A trapped atom with Weyl spin–orbit coupling

A spin-½ particle in three continuum dimensions has H = ½p² + ½r² + ½σ·p, with Pauli matrices σ and ħ = m = 1. Enclose E, the second level of total angular momentum J = 1/2.

Bounds, including intermediate ones, are rounded outwards (lower ones down, upper ones up). Relative gaps and percentages come from the printed numbers.

The oscillator states (n, ℓ) in this sector have ℓ = 0 or 1, and energy 2n + ℓ + 3/2. The term in σ·p joins (n, 0) to (n, 1), with the squared element 0.25(n + 3/2), and (n, 1) to (n + 1, 0), with 0.25(n + 1). The sector is a chain with energies aᵢ and bonds bᵢ from i to i + 1:
i | n, ℓ | aᵢ | bᵢ²
0 | 0, 0 | 1.5 | 0.375
1 | 0, 1 | 2.5 | 0.25
2 | 1, 0 | 3.5 | 0.625
3 | 1, 1 | 4.5 | 0.5
4 | 2, 0 | 5.5 | 0.875
5 | 2, 1 | 6.5 | 0.75
6 | 3, 0 | 7.5 | 1.125
7 | 3, 1 | 8.5 | 1
8 | 4, 0 | 9.5 | 1.375
9 | 4, 1 | 10.5 | 1.25

Cutting the chain gives upper bounds. For lower bounds, Cauchy–Schwarz trades each bond b of the tail for shifts −w and −b²/w of its two sites. If the tail then stays above ε, there are at most as many levels below ε as negative pivots dᵢ = aᵢ − ε − bᵢ²/dᵢ₊₁.

Keep 4 sites, with w alternating between 0.19 and 0.23 from b₃ on. Site 4 becomes 5.5 − 0.23 − 0.5/0.19 ≥ 2.6384, and site 5 becomes 6.5 − 0.19 − 0.875/0.23 ≥ 2.5056. Every two sites these rise by 0.68 and 0.91. At ε = 2.4966:
  d₃ = 2.0034 − 0.19 ≈ 1.8134
  d₂ = 1.0034 − 0.625/1.8134 ≈ 0.65874
  d₁ = 0.0034 − 0.25/0.65874 ≈ −0.37611
  d₀ = −0.9966 + 0.375/0.37611 ≈ 0.00045
With one negative pivot, E ≥ 2.4966. The plain cut at ε = 2.5058 has
  d₃ = 1.9942
  d₂ = 0.9942 − 0.625/1.9942 ≈ 0.68079
  d₁ = −0.0058 − 0.25/0.68079 ≈ −0.37302
  d₀ = −1.0058 + 0.375/0.37302 ≈ −0.00049
With two negative pivots, E ≤ 2.5058.

Keep 8 sites, with w alternating between 0.15 and 0.18 from b₇ on. Site 8 becomes 9.5 − 0.18 − 1/0.15 ≥ 2.653333333, and site 9 becomes 10.5 − 0.15 − 1.375/0.18 ≥ 2.711111111. Every two sites these rise by 0.33 and 0.61. At ε = 2.497201270:
  d₇ = 6.00279873 − 0.15 ≈ 5.8528
  d₆ = 5.00279873 − 1.125/5.8528 ≈ 4.810583
  d₅ = 4.00279873 − 0.75/4.810583 ≈ 3.846892471
  d₄ = 3.00279873 − 0.875/3.846892471 ≈ 2.7753424113
  d₃ = 2.00279873 − 0.5/2.7753424113 ≈ 1.82264077977
  d₂ = 1.00279873 − 0.625/1.82264077977 ≈ 0.65988969003
  d₁ = 0.00279873 − 0.25/0.65988969003 ≈ −0.37605246858
  d₀ = −0.99720127 + 0.375/0.37605246858 ≈ 0.0000000020
With one negative pivot, E ≥ 2.497201270. The plain cut at ε = 2.497201302 has
  d₇ = 6.002798698
  d₆ = 5.002798698 − 1.125/6.0027987 ≈ 4.815386117
  d₅ = 4.002798698 − 0.75/4.815386117 ≈ 3.8470479478
  d₄ = 3.002798698 − 0.875/3.8470479478 ≈ 2.77535157182
  d₃ = 2.002798698 − 0.5/2.77535157182 ≈ 1.822641342414
  d₂ = 1.002798698 − 0.625/1.822641342414 ≈ 0.65988976389
  d₁ = 0.002798698 − 0.25/0.65988976389 ≈ −0.37605245818
  d₀ = −0.997201302 + 0.375/0.37605245818 ≈ −0.0000000024
With two negative pivots, E ≤ 2.497201302.

In exact arithmetic, with gaps relative to the oscillator energy 1:
sites | first w | lower | upper | relative gap | seconds
2 | 0.4 | 2.48 | 2.80 | 0.32 | 0.04
3 | 0.35 | 2.495 | 2.578 | 0.083 | 0.03
4 | 0.19 | 2.4966 | 2.5058 | 0.0092 | 0.04
5 | 0.23 | 2.49719 | 2.49791 | 7.2e-4 | 0.04
6 | 0.16 | 2.497200 | 2.497232 | 3.2e-5 | 0.04
8 | 0.15 | 2.497201270 | 2.497201302 | 3.2e-8 | 0.03

The eigenstate's weights on sites 0 to 7 are about 0.18247, 0.48387, 0.27780, 0.05226, 0.00339, 2.0e-4, 6.5e-6 and 2.1e-7 (uncertified). Second-order perturbation theory from site 1 gives 2.5 + 0.375/1 − 0.25/1 ≈ 2.625, which is above the best upper bound by 13% of 1.

The lowest level at four values of J:
J | without σ·p | lower | upper
1/2 | 1.5 | 1.18635 | 1.18636
3/2 | 2.5 | 2.03688 | 2.03689
5/2 | 3.5 | 2.90905 | 2.90906
7/2 | 4.5 | 3.79548 | 3.79549
Of these, J = 1/2 is the lowest.